Blume–Capel model on the ABC-stacked kagome lattice, with J₁, J₂, h and D

The infinite ABC-stacked kagome lattice has sites (3,0,0), (1,1,0), (0,1,1), repeated with periods (2,0,1), (0,2,−1) and (−2,2,1), with metric R² = x² + xy + y² + 4z². Each site has a spin S = 0 or ±1, and H = Σ J SᵢSⱼ + Σ D Sᵢ² − Σ h Sᵢ, counting each pair once, with couplings labelled by symmetry class.

class | R² | example | pairs per site
1 | 3 | (3,0,0) to (1,1,0) | 2
2 | 5 | (1,1,0) to (0,1,1) | 2

Bound the ground-state energy per site, E₀, for (J₁, J₂, h, D) = (4, 1, 12, 5), (6, −6, 2, 11) and (10, −3, 31, 5).

With spatial averages M = ⟨S⟩, Q = ⟨S²⟩ and C = ⟨SᵢSⱼ⟩, the energy per site is E = 2J₁C₁ + 2J₂C₂ − hM + DQ. An inequality that holds in every state of a small cluster can be averaged over all the cluster's symmetry images. That makes it a linear constraint on these moments in any configuration, periodic or not. Below, a, b, c, … are the values on a cluster's sites, in order, and brackets give the classes of their pairs. Each step adds a constraint that the last optimum violates, and minimizes E again. The steps were picked from a wider search, with the final certificate known.

For (4, 1, 12, 5), E = −12M + 5Q + 8C₁ + 2C₂. Term by term, E ≥ −22 at the moments (M, Q, C₁, C₂) = (1, 0, −1, −1).
On the site a (1,1,0), the integer N = a has ⟨N⟩ = M and ⟨N²⟩ = Q, so N(N−1) ≥ 0 gives L₁ = −M + Q ≥ 0. It was −1 at the last optimum; now linear programming gives E ≥ −17 at (1, 1, −1, −1).
On (3,0,0), (1,1,0) [in class 1], (a+b)(a+b−1) ≥ 0 gives L₂ = −M + Q + C₁ ≥ 0. It was −1; now E ≥ −9 at (1, 1, 0, −1).
On (1,1,0), (0,1,1) [in class 2], (a+b−1)(a+b−2) ≥ 0 gives L₃ = 1 − 3M + Q + C₂ ≥ 0. It was −2; now E ≥ −19/3 at (1/3, 1, −2/3, −1).
On the sites of L₃, (a+b)(a+b−1) ≥ 0 gives L₄ = −M + Q + C₂ ≥ 0. It was −1/3; now E ≥ −6 at (1/2, 1, −1/2, −1/2).
On the sites of L₃, −a − b + ab ≥ −1 in all 3² states, so L₅ = 1 − 2M + C₂ ≥ 0. It was −1/2; now E ≥ −5 at (1, 1, 0, 1).
On the equilateral triangle a (2,−1,0), b (3,0,0), c (1,1,0) [all pairs in class 1], (a+b+c−1)(a+b+c−2) ≥ 0 gives L₆ = 2 − 9M + 3Q + 6C₁ ≥ 0. It was −4; now E ≥ −23/6 at (−1/6, 5/6, −1, −1).
On (1,1,0), (0,1,1), (1,2,1) [bc in class 1; ab, ac in 2], (a+b+c)(a+b+c−1) ≥ 0 gives L₇ = −3M + 3Q + 2C₁ + 4C₂ ≥ 0. It was −3; now E ≥ −7/3 at (4/9, 5/9, 1/18, −1/9).
The certificate is E + 7/3 = (7/6)L₆ + (1/2)L₇, in which no term is negative. From above, a search of periodic cells suggests S = −1 where x ≡ 0 mod 2; otherwise S = +1 (3-site cell). Per cell SᵢSⱼ sums to −2 over 6 and −2 over 6 pairs, and the moments are (1/3, 1, −1/3, −1/3), so E₀ = −7/3.
Relative to the ordering energy (a uniformly random configuration’s energy minus this one’s), 10/3 + 7/3 = 17/3, the gap went 347%, 259%, 118%, 71%, 65%, 47%, 26%, 0, and dropping one constraint reopens it to 47% (L₆) or 26% (L₇).

For (6, −6, 2, 11), E = −2M + 11Q + 12C₁ − 12C₂. With L₁ to L₇, E ≥ −22 at (−1, 0, −1, 1).
On the sites of L₂, (a+b)(a+b+1) ≥ 0 gives L₈ = M + Q + C₁ ≥ 0. It was −2; now E ≥ −38/3 at (0, 2/3, −2/3, 1).
On the sites of L₇, (b+c−a)(b+c−a−1) ≥ 0 gives L₉ = −M + 3Q + 2C₁ − 4C₂ ≥ 0. It was −10/3; now E ≥ −11/3 at (−1/15, 1, −14/15, 3/10).
On the sites of L₆, (a+b+c)(a+b+c+1) ≥ 0 gives L₁₀ = M + Q + 2C₁ ≥ 0. It was −14/15; now E ≥ −4/3 at (1/6, 1, −7/12, 5/12).
On the sites of L₆, (a+b+c)(a+b+c−1) ≥ 0 gives L₁₁ = −M + Q + 2C₁ ≥ 0. It was −1/3; now E ≥ −1 at (0, 1, −1/2, 1/2).
On the sites of L₆, ab + ac + bc ≥ −1 in all 3³ states, so L₁₂ = 1 + 3C₁ ≥ 0. It was −1/2; now E ≥ −2/3 at (0, 2/3, −1/3, 1/3).
The certificate is E + 2/3 = 3L₉ + (3/2)L₁₀ + (1/2)L₁₁ + (2/3)L₁₂. Take S = −1 at (0,1,1), (1,0,2); S = +1 at (0,3,0), (1,2,1); otherwise S = 0, with periods (2,2,0), (−2,4,0), (0,2,2) (6-site cell). Per cell SᵢSⱼ sums to −4 over 12 and 4 over 12 pairs, which matches the optimum, so E₀ = −2/3.
Relative to the ordering energy, 22/3 + 2/3 = 8, the gap went 267%, 150%, 38%, 8.3%, 4.2%, 0, and dropping one constraint reopens it to 142% (L₉), 6.3% (L₁₀), 2.1% (L₁₁) or 4.2% (L₁₂). For general couplings the multipliers are −J₂/2 on L₉, (J₂ − h + D)/2 on L₁₀, (2J₂ + h + D)/2 on L₁₁ and (2J₁ − 2J₂ − 2D)/3 on L₁₂. Varying J₂ alone, the proof holds for −13/2 ≤ J₂ ≤ −5.

For (10, −3, 31, 5), E = −31M + 5Q + 20C₁ − 6C₂. With L₁ to L₁₂, E ≥ −155/9 at (8/9, 1, 1/2, 7/9).
On the sites of L₂, (a+b−1)(a+b−2) ≥ 0 gives L₁₃ = 1 − 3M + Q + C₁ ≥ 0. It was −1/6; now E ≥ −151/9 at (7/9, 1, 1/3, 13/18).
On the sites of L₂, −a − b + ab ≥ −1 in all 3² states, so L₁₄ = 1 − 2M + C₁ ≥ 0. It was −2/9; now E ≥ −15 at (1/3, 1, −1/3, 1/2).
On a (1,1,0), b (−1,2,0), c (0,3,0), d (0,1,1), e (1,2,1), add these lines, whose means follow the arrows:
  −(b + c) − 2a → −4M
  2a² → 2Q
  2(ab + ac) + de → 5C₁
  −(bd + ce) − 2(ad + ae) → −6C₂
Over 3⁵ states the least sum is −3, so L₁₅ = 3 − 4M + 2Q + 5C₁ − 6C₂ ≥ 0. It was −1; now E ≥ −14 at (7/12, 3/4, 1/6, 1/2).
The certificate is E + 14 = L₆ + 9L₁₄ + L₁₅. Take S = −1 at (1,1,0), (0,1,1); otherwise S = +1, with periods (2,2,0), (−2,4,0), (0,2,2) (6-site cell). Per cell SᵢSⱼ sums to −4 over 12 and 4 over 12 pairs, and the moments are (1/3, 1, −1/3, 1/3), so E₀ = −14.
Relative to the ordering energy, 10/3 + 14 = 52/3, the gap went 19%, 16%, 5.8%, 0, and dropping one constraint reopens it to 3.8% (L₆), 12% (L₁₄) or 5.8% (L₁₅). The simpler choice of S = 0 where y ≡ 0 mod 2; otherwise S = +1 (3-site cell) has moments (2/3, 2/3, 1/3, 1/3), so the certificate's nonzero term is L₁₅ = 4/3, and it lies 4/3 above the lower bound.

The searches whose results were kept took 0.3 s.